Replacing an exponential by a rational function for an exponential well in two dimensions

(a) A particle in two dimensions has H = −∇² + V with V = −2/r − 80e^(−r) (ħ²/2m = 1). E₀ is its lowest energy. Enclose E₀ using only rational arithmetic for the lower bound.
(b) As in (a), with V = −4/r − 80e^(−r).

Bounds are rounded outwards (lower ones down, upper ones up). Gaps and percentages come from the rounded numbers as printed.

(a) The ground state has no node, so work among radial states. Here ∇²ψ = ψ″ + ψ′/r, with weight r.

For real W(r), integrating ‖ψ′ + Wψ‖² by parts gives H = A†A + U, with A = d/dr + W and U = V + div W − W², where div W = W′ + W/r (it is enough to treat ψ that vanish near r = 0). As A†A ≥ 0, E₀ ≥ inf U, and a number lies under U if the difference can be written with no negative term. Cutting the series of e^r makes the well deeper, so V may be replaced by a rational function under it.

With V ≥ −2/r − 80/(1 + r) and W = (16r + 5)/(2(r + 1)),
  div W − W² = −(256r³ + 128r² − 39r − 10)/(4r(r + 1)²)
  r(r + 1)²(U + 271/4) = 15r³/4 + 43r²/2 − 13r/2 + 1/2 = (169/8)(r − 2/13)² + 15r³/4 + 3r²/8 ≥ 0
so E₀ ≥ −271/4 > −67.8.

With V ≥ −2/r − 80/(1 + r + r²/2) and W = (16r + 5)/(2(r + 1)),
  div W − W² = −(256r³ + 128r² − 39r − 10)/(4r(r + 1)²)
  r(r + 1)²(r² + 2r + 2)(U + 336/5) = 16r⁵/5 + 534r⁴/5 + 2403r³/20 + 136r²/5 − 131r/10 + 1 = (r − 1/8)²(16r³/5 + 538r²/5 + 147r + 9963/160) + 109r/640 + 277/10240 ≥ 0
so E₀ ≥ −336/5 = −67.2.

Upper bound. With the true V, ψ = e^(−ar) has ⟨H⟩ = a² − 4a − 80(2a/(2a + 1))², least near a = 3.86. For a = 4, E₀ ≤ 16 − 16 − 80(8/9)² = −5120/81 < −63.2.

So −67.2 ≤ E₀ ≤ −63.2, a gap of 28% of the kinetic energy (14.4). Numerically (uncertified) E₀ ≈ −64.10. On the same scale the lower bounds −67.8 and −67.2 miss it by 26% and 22%, and the upper by 6.3%.

(b) With V ≥ −4/r − 80/(1 + r) and W = (36r + 17)/(4(r + 1)),
  div W − W² = −(1296r³ + 1080r² + r − 68)/(16r(r + 1)²)
  r(r + 1)²(U + 757/9) = 28r³/9 + 301r²/18 − 569r/144 + 1/4 = (r − 1/8)²(28r/9 + 16) + 3r²/2 ≥ 0
so E₀ ≥ −757/9 > −84.12.

With V ≥ −4/r − 80/(1 + r + r²/2) and W = (23r + 8)/(r² + 2r + 2),
  div W − W² = −(529r³ + 330r² − 28r − 16)/(r(r² + 2r + 2)²)
  (r² + 2r + 2)²(U + 657/8) = 657r⁴/8 + 649r³/2 − 48r² − 25r + 9/2 = (r − 1/5)²(657r²/8 + 7147r/20 + 16731/200) + 8(r − 3/8)² + 21r/125 + 18/625 ≥ 0
so E₀ ≥ −657/8 > −82.13.

Upper bound. With the true V, ψ = e^(−ar) has ⟨H⟩ = a² − 8a − 80(2a/(2a + 1))², least near a = 5.14. For a = 5, E₀ ≤ 25 − 40 − 80(10/11)² = −9815/121 < −81.11.

So −82.13 ≤ E₀ ≤ −81.11, a gap of 3.9% of the kinetic energy (26.0). Numerically (uncertified) E₀ ≈ −81.542. On the same scale the lower bounds −84.12 and −82.13 miss it by 9.9% and 2.3%, and the upper by 1.7%.